A particle in a floor plan of 13 rectangles

· · · · A
B C D E F
G H I · ·
J K L M ·

The columns are 2, 1, 1, 4 and 1 wide, and the rows, from the top, 4, 1, 2 and 1 high. Bound the lowest eigenvalue λ of the continuum −∇² in the lettered region, with ψ = 0 on its walls. Is the five-point finite-difference eigenvalue a bound here?

Bounds are rounded outwards (lower ones down, upper ones up). Gaps and percentages come from the printed bounds.

Enlarging the region lowers λ, so the enclosing 9×8 box gives λ ≥ π²(1/81 + 1/64) ≥ 0.2760. Rounding it into a disc of the same area 29 also lowers it (Faber–Krahn), so λ ≥ 2.4048²π/29 ≥ 0.6264. Along a wall-to-wall chord of length ℓ, the kinetic energy is at least π²/ℓ² per unit probability. Summed over the axis-parallel chords through a point, 1/ℓ² is 1/81 + 1/25 = 106/2025 in F; 1/81 + 1/16 = 97/1296 in B, C and D; 1/64 + 1/16 = 5/64 in J, K and L; 1/16 + 1/16 = 1/8 in G, H and I; 1/81 + 1 = 82/81 in E; 1/64 + 1 = 65/64 in M; and no less in A. So λ ≥ 106π²/2025 ≥ 0.5166.

The inscribed 4×4 rectangle BCDGHIJKL gives λ ≤ π²/8 ≤ 1.234.

Hersch's method gives each shared edge its own number p, and adds p∫ψ² over that edge to the energy on one side and −p∫ψ² on the other, which changes nothing in total. Each rectangle then separates into intervals with these Robin coefficients at their ends (∞ at walls), and λ is at least the lowest rectangle's level. The table gives each interval's two coefficients and its ground state, with rounded constants and coordinates measured within the rectangle, and adds up the exact levels, each rounded down.

rectangle | x ends: ground state | y ends: ground state | level ≥
A | (∞, ∞): sin(πx) | (−2.941, ∞): sinh(2.94(4−y)) | 9.8696 − 8.6495 = 1.2201
B | (∞, −0.013): sin(0.777x) | (−0.785, ∞): sin(0.786(1−y)) | 0.6037 + 0.6179 = 1.2216
C | (0.013, 0.718): cos(0.768x − 0.017) | (−0.781, ∞): sin(0.793(1−y)) | 0.5904 + 0.6289 = 1.2193
D | (−0.718, 2.941): sin(0.253(1−x) + 0.086) | (−0.581, ∞): sin(1.08(1−y)) | 0.0638 + 1.1566 = 1.2204
E | (−2.941, 2.24): cosh(2.94(4−x) + 1.0) | (∞, ∞): sin(πy) | −8.6495 + 9.8696 = 1.2201
F | (−2.24, ∞): sinh(2.18(1−x)) | (∞, 2.941): sin(2.45y) | −4.7695 + 5.9903 = 1.2208
G | (∞, −0.014): sin(0.776x) | (0.785, 0.785): cos(0.785y − 0.79) | 0.6027 + 0.6166 = 1.2193
H | (0.014, 0.741): cos(0.779x − 0.018) | (0.781, 0.781): cos(0.784y − 0.78) | 0.6062 + 0.6141 = 1.2203
I | (−0.741, ∞): sin(0.859(1−x)) | (0.581, 0.581): cos(0.696y − 0.70) | 0.7379 + 0.4840 = 1.2219
J | (∞, −0.013): sin(0.777x) | (∞, −0.785): sin(0.786y) | 0.6037 + 0.6179 = 1.2216
K | (0.013, 0.718): cos(0.768x − 0.017) | (∞, −0.781): sin(0.793y) | 0.5904 + 0.6289 = 1.2193
L | (−0.718, 2.941): sin(0.253(1−x) + 0.086) | (∞, −0.581): sin(1.08y) | 0.0638 + 1.1566 = 1.2204
M | (−2.941, ∞): sinh(2.94(4−x)) | (∞, ∞): sin(πy) | −8.6495 + 9.8696 = 1.2201

Hence λ ≥ 1.2193, set by C, G and K. Subdividing tightens this. Each row below uses the optimal p on its grid for the lower bound, and Rayleigh–Ritz with piecewise biquadratic functions for the upper one. Graded parts grow as 1:3:5:… from both ends.

parts per side | numbers p | functions | lower | upper | gap/upper | time
1 | 16 | 33 | 1.2201 | 1.2318 | 0.95% | 5 ms
2 equal | 84 | 169 | 1.2221 | 1.2274 | 0.43% | 30 ms
4 equal | 376 | 753 | 1.2238 | 1.2263 | 0.20% | 40 ms
8 equal | 1584 | 3169 | 1.2248 | 1.2260 | 0.098% | 0.1 s
8 graded | 1584 | 3169 | 1.22530 | 1.22576 | 0.038% | 0.3 s
16 graded | 6496 | 12993 | 1.22560 | 1.22573 | 0.011% | 1.1 s

The certificate's 1.2193 closes 99% of the gap between Faber–Krahn's 0.6264 and the upper bound 1.22573.

On a box, the five-point Laplacian always underestimates λ. On this region it gives, in floating point:

spacing | inner points | eigenvalue | verdict
1/2 | 75 | 1.21443 | too low
1/3 | 199 | 1.22159 | too low
1/4 | 381 | 1.22384 | too low
1/6 | 919 | 1.22523 | too low
1/8 | 1689 | 1.22561 | inside the enclosure
1/12 | 3925 | 1.22580 | too high
1/16 | 7089 | 1.22583 | too high

It errs on both sides, so it is no bound of either kind.